Thermal magnetization of the spin-½ Heisenberg antiferromagnet in a field on the square–hexagon–dodecagon lattice at T = 6

The infinite square–hexagon–dodecagon lattice has sites A to L in each cell (x,y). The bonds are A–B, A–C, A–L(0,−1), B–D, B–K(1,−1), C–D, C–E, D–F, E–G, E–H, F–I, F–J, G–J(−1,0), G–K, H–I, H–K, I–L, J–L and their translates, where a bare letter means cell 0. Each site has Pauli matrices σ = (X, Y, Z), and H is the sum of σᵢ·σⱼ over bonds and −Zᵢ over sites. Bound ⟨Z₁⟩, where spin 1 is on A, in any equilibrium state at temperature T = 6 that has all of H's symmetries.

Bounds are rounded outwards (lower ones down, upper ones up), unless marked "about". Gaps come from the printed numbers.

In equilibrium no local operator a can lower the free energy, which gives the energy–entropy balance ⟨a†[H,a]⟩/T ≥ ⟨a†a⟩ ln(⟨a†a⟩/⟨aa†⟩). The right side is convex, and so at least its tangent (1 + t)⟨a†a⟩ − c⟨aa†⟩ whenever c ≥ eᵗ.

Number the nearby sites 2 = B, 3 = C, 4 = L(0,−1), 5 = D, 6 = K(1,−1). Then [H, X₁] = −2iZ₁Y₂ + 2iY₁Z₂ − 2iZ₁Y₃ + 2iY₁Z₃ − 2iZ₁Y₄ + 2iY₁Z₄ − 2iY₁ and [H, Z₁] = −2iY₁X₂ + 2iX₁Y₂ − 2iY₁X₃ + 2iX₁Y₃ − 2iY₁X₄ + 2iX₁Y₄, and so on. Symmetry, with complex conjugation, reduces the averages needed below to m₁ = ⟨Z₁⟩, m₂ = ⟨X₁X₂⟩, m₃ = ⟨Z₁Z₂⟩, m₄ = ⟨X₁X₃⟩, m₅ = ⟨Z₁Z₃⟩, m₆ = ⟨X₁X₄⟩ and m₇ = ⟨Z₁Z₄⟩. Each inequality is scaled to whole numbers.

For a lower bound:
a = X₂ + iY₂ has ⟨a†a⟩ = 2 − 2m₁, ⟨aa†⟩ = 2 + 2m₁ and ⟨a†[H,a]⟩ = −4 + 16m₁ − 4m₂ − 4m₃ − 4m₄ − 4m₅ − 4m₆ − 4m₇, and with t = 1/2, c = 5/3 gives −1 + 27m₁ − 2m₂ − 2m₃ − 2m₄ − 2m₅ − 2m₆ − 2m₇ ≥ 0.
The positive operator (1 + Z₂)(1 + Z₁) gives 1 + 2m₁ + m₃ ≥ 0.
The positive operator (1 + Z₄)(1 + Z₁) gives 1 + 2m₁ + m₇ ≥ 0.
The positive operator (1 + Z₃)(1 + Z₁) gives 1 + 2m₁ + m₅ ≥ 0.
Added with weights 1, 2, 2, 2, these make 5 + 39m₁ − 2m₂ − 2m₄ − 2m₆ ≥ 0. As no m exceeds 1 in size, m₁ ≥ −11/39, about −0.282.

For an upper bound:
a = X₂ − iY₂ has ⟨a†a⟩ = 2 + 2m₁, ⟨aa†⟩ = 2 − 2m₁ and ⟨a†[H,a]⟩ = 4 − 8m₁ − 4m₂ − 4m₃ − 4m₄ − 4m₅ − 4m₆ − 4m₇, and with t = 1, c = 11/4 gives 13 − 65m₁ − 4m₂ − 4m₃ − 4m₄ − 4m₅ − 4m₆ − 4m₇ ≥ 0.
The positive operator (1 − Z₂)(1 − Z₁) gives 1 − 2m₁ + m₃ ≥ 0.
The positive operator (1 − Z₄)(1 − Z₁) gives 1 − 2m₁ + m₇ ≥ 0.
The positive operator (1 − Z₃)(1 − Z₁) gives 1 − 2m₁ + m₅ ≥ 0.
Added with weights 1, 4, 4, 4, these make 25 − 89m₁ − 4m₂ − 4m₄ − 4m₆ ≥ 0. As no m exceeds 1 in size, m₁ ≤ 37/89, about 0.416.

Imposing this for every a on k connected sites, at 12 equally spaced t up to ±1.1, with stationarity and positive density matrices on k + 1 sites, is a semidefinite program. Gaps are relative to the last interval's midpoint, 0.0965.
k | shapes of k sites | unknown averages | m₁ ≥ | m₁ ≤ | gap | time
1 | 1 | 7 | −0.243 | 0.359 | 624% | 0.1 s
2 | 3 | 25 | −0.019 | 0.208 | 235% | 0.5 s
3 | 3 | 163 | 0.013 | 0.180 | 173% | 7 s

At k = 3, the range is [−1.000, 1.000] without the balance inequalities, [−0.086, 0.322] with only the negative t, [0.012, 0.180] with only the positive t, and [0.010, 0.184] with four t up to ±0.9. Leaving out stationarity changes neither end by as much as 0.001. At other temperatures, with the t spaced to suit, it is [0.030, 0.044] at T = 24, [0.039, 0.089] at T = 12, [−0.080, 0.313] at T = 3 and [−0.169, 0.393] at T = 3/2.